Quantum free energy of a well with a radial quartic term at T = 1/2

With ħ and Boltzmann's constant 1, H = (p_x² + p_y²)/2 + V on the whole plane, and V = (1/2)x² + 2y² + (x² + y²)². Bound F = −T ln Z, where Z = tr e^(−H/T).

Bounds are rounded outwards (lower ones down, upper ones up), and the gaps between them come from the printed numbers, unless stated otherwise.

Expanded, V = x⁴ + 2x²y² + y⁴ + (1/2)x² + 2y².

Take a Gaussian state centred at 0 with covariances [1/4, 0; 0, 3/16] in position and [12/11, 0; 0, 15/11] in momentum. By Wick, ⟨x⁴⟩ = 3/16, ⟨x²y²⟩ = 3/64, ⟨y⁴⟩ = 27/256, ⟨x²⟩ = 1/4 and ⟨y²⟩ = 3/16, so ⟨H⟩ = 27/22 + 3/16 + 3/32 + 27/256 + 1/8 + 3/8 = 5953/2816. The covariances' product has eigenvalues (n + ½)² = 45/176, 3/11, and those Bose occupations give the entropy S = Σ[(n + 1)ln(n + 1) − n ln n] ≈ 0.1420. Any state has ⟨H⟩ − TS ≥ F (Gibbs–Bogoliubov), so F ≤ 2.0430.

Oscillator states |n,m⟩ of frequencies 2 and 8/3 have ⟨H⟩ = (3/8)n² + (3/8)nm + (27/128)m² + (29/16)n + (953/384)m + 1577/768, whose lowest values are 2.053, 4.241, 4.746, 7.178, 7.309, 7.861. By Peierls's inequality their Boltzmann factors sum to at most Z, so all those with n, m ≤ 17 together give F ≤ 2.0449.

From below, V = (3/2)x² + 3y² − 1/4 + P with P = (x² + y² − 1/2)² ≥ 0. Dropping P lowers every level, and leaves a harmonic well with floor −1/4 and ω² = 3, 6. The floor plus Σ T ln(2 sinh(ω/2T)), about −0.2500 + 0.8501 + 1.2210, gives F ≥ 1.8211.

Golden–Thompson, tr e^(A+B) ≤ tr e^A e^B, puts F above its classical value: Z ≤ (T/2π) ∫e^(−V/T). The first factor is 0.07958, and interval arithmetic puts the integral at most 0.9630, so F ≥ 1.2843.

Jensen's inequality for paths about their centroid (Feynman–Hibbs) smears V with variance 1/(12T) = 1/6 into x⁴ + 2x²y² + y⁴ + (11/6)x² + (10/3)y² + 23/36. The same formula then bounds Z from below, with an integral of at least 0.15504, so F ≤ 2.1976.

Another split, picked for its gap in a larger basis, is V = (9/2)x² + 6y² − 4 + P with P = (x² + y² − 2)². Now keep P, and let Π project on the harmonic well's states of few quanta. The levels of ΠHΠ bound F from above. Replacing P by the smaller PΠ(ΠPΠ)⁻¹ΠP (Bazley–Fox) bounds it from below, and changes only finitely many harmonic levels, so the rest sum exactly. Gaps are relative to the estimated mean energy above V's minimum, Δ ≈ 2.08.
quanta | states | F ≥ | F ≤ | gap/Δ | time
1 | 3 | 1.976 | 2.173 | 9.5% | <0.01 s
2 | 6 | 2.0279 | 2.0323 | 0.21% | <0.01 s
4 | 15 | 2.02865 | 2.02939 | 0.036% | <0.01 s
6 | 28 | 2.028739 | 2.028770 | 0.0015% | 0.01 s
8 | 45 | 2.0287428 | 2.0287475 | 0.00023% | 0.02 s
12 | 91 | 2.0287432 | 2.0287434 | 9.6×10⁻⁶% | 0.05 s
With 15 states the first levels lie in [2.0390, 2.0397], [4.112, 4.121], [4.687, 4.693], [6.62, 6.66], [7.00, 7.03], [7.67, 7.70]. With the first split, 45 states would leave an unrounded gap of 0.0042% of Δ.

These are the bounds on F over a range of temperatures, with each simple method's parameters chosen anew.
T | harmonic: F ≥ | classical: F ≥ | 91 states | Gaussian: F ≤ | Peierls: F ≤ | Hibbs: F ≤
1 | 1.565 | 1.362 | [1.841, 1.842] | 1.869 | 1.864 | 1.874
1/2 | 1.821 | 1.284 | [2.028, 2.029] | 2.043 | 2.045 | 2.198
1/4 | 1.840 | 0.951 | [2.039, 2.040] | 2.052 | 2.052 | 2.934
1/8 | 1.840 | 0.634 | [2.039, 2.040] | 2.052 | 2.051 | 6.065